Delsarte–Yudin bounds for 86 pure states on ℂP⁷ with the long-range repulsion −r

N = 86 pure states of a system with 8 levels act as classical particles. Unit vectors x and y have the distance r = √(1 − |⟨x,y⟩|²). The energy E sums −r over all 3655 pairs, and E₀ is its minimum.

Bounds are rounded outwards (lower ones down, upper ones up). Gaps come from the printed bounds, and shares of the gap are rounded so that they add up.

With t = |⟨x,y⟩|², a pair has f(t) = −(1 − t)^(1/2). The zonal polynomials of ℂP⁷ are P₁ = (8t − 1)/7, P₂ = (45t² − 18t + 1)/28, P₃ = (220t³ − 165t² + 30t − 1)/84, P₄ = (1001t⁴ − 1144t³ + 396t² − 44t + 1)/210, … By the addition theorem, each structure factor S_k = 1 + (1/43) Σ_pairs P_k(t) is a sum of squares. For h = Σ c_k P_k,
E = 3698 c₀ − 43 h(1) + Σ_pairs (f − h) + 43 Σ_(k≥1) c_k S_k,
so E₀ ≥ 3698 c₀ − 43 h(1) if h ≤ f and c₁, c₂, … ≥ 0.

Where should h touch f? The uniform moments are ⟨t^j⟩ = 1/8, 1/36, 1/120, … If S₁ to S_m vanished, a particle's 85 partners would have Σ t^j = 86⟨t^j⟩ − 1 = 39/4, 25/18, −17/60, … up to j = m. Rule m, the Gauss or Radau quadrature for these sums, puts w partners at each root t of a polynomial. As f's derivatives are nonnegative, its Hermite interpolant there is an h ≤ f. Each has c_k ≥ 0, and proves E₀ ≥ 43 Σ w f. The last column is the rule's own 1 + Σ w P_(m+1)(t), which no real configuration can make negative. All entries are calculated from the unrounded t and w.
m | polynomial | t (w) | f(t) | lower bound | S_(m+1)
1 | 340t − 39 | 0.115 (85) | −0.9409 | −3439.00 | −0.43
2 | t(351t − 50) | 0 (16.56), 0.142 (68.45) | −1.000, −0.9260 | −3437.3254 | 1.3
At m = 3, 495t² + 810t − 101 has a root outside (0, 1). Rule 2 has S₄ = 1.0, S₅ = 0.92, S₆ = 1.1, S₇ = 0.98, S₈ = 1.0, and nothing negative up to k = 14, so by duality those degrees add nothing.

For an explicit h of degree 2, round the nodes to 0, 0.15, 0.15 (doubled where h is tangent). Calculated unrounded and shown to 7 decimals, f's divided differences are
order 0: −1, −0.9219544, −0.9219544
order 1: 0.5203037, 0.5423261
order 2: 0.1468163
h = −1 + 0.5203037t + 0.1468163t(t − 0.15)
= −1 + 0.4982812t + 0.1468163t²
= −0.9336366 + 0.4873818 P₁ + 0.0913524 P₂.
Here f − h = t(t − 0.15)² f⁽³⁾(ξ)/6 ≥ 0, h(1) = −0.3549024 and E₀ ≥ −3437.328.

The best of 180 numerical descents has, numerically, 86 inequivalent sites, with t from 2×10⁻⁵ to 0.259. Its verified energy gives −3437.3254 ≤ E₀ ≤ −3437.2406. Random positions average −3411.33, so the correlation energy (the amount that the upper bound saves) is 25.91. Relative to the correlation energy, the gap is 6.8% at degree 1 and 0.33% at 2.

Of the remaining gap of 0.0848, Σ (f − h) supplies 87.5% (all shares are uncertified, and from unrounded values). Here the trial's pairs are assigned to the relaxed optimum's nearest shell in t:
r | partners, relaxed | partners, trial | share of gap
0.926 | 68.4 | 64.05 | 59.8%
1.000 | 16.6 | 20.95 | 27.7%
The S_k supply 12.5%. Forbidding P_k at degree 2 adds the last column to the relative gap. A 0 means zero within the solvers' tolerance.
k | c_k | relaxed S_k | trial S_k | share of gap | loss
1 | 0.487 | 0 | 7.7×10⁻⁷ | under 0.1% | 840%
2 | 0.0906 | 0 | 0.0027 | 12.5% | 6.4%

No slack term can exceed the gap, so a ground state has every r ≥ 0.38 (by interval bounds on the last f − h; the trial's least is 0.861) and S₁ ≤ 0.0848/(43c₁) ≤ 0.0041.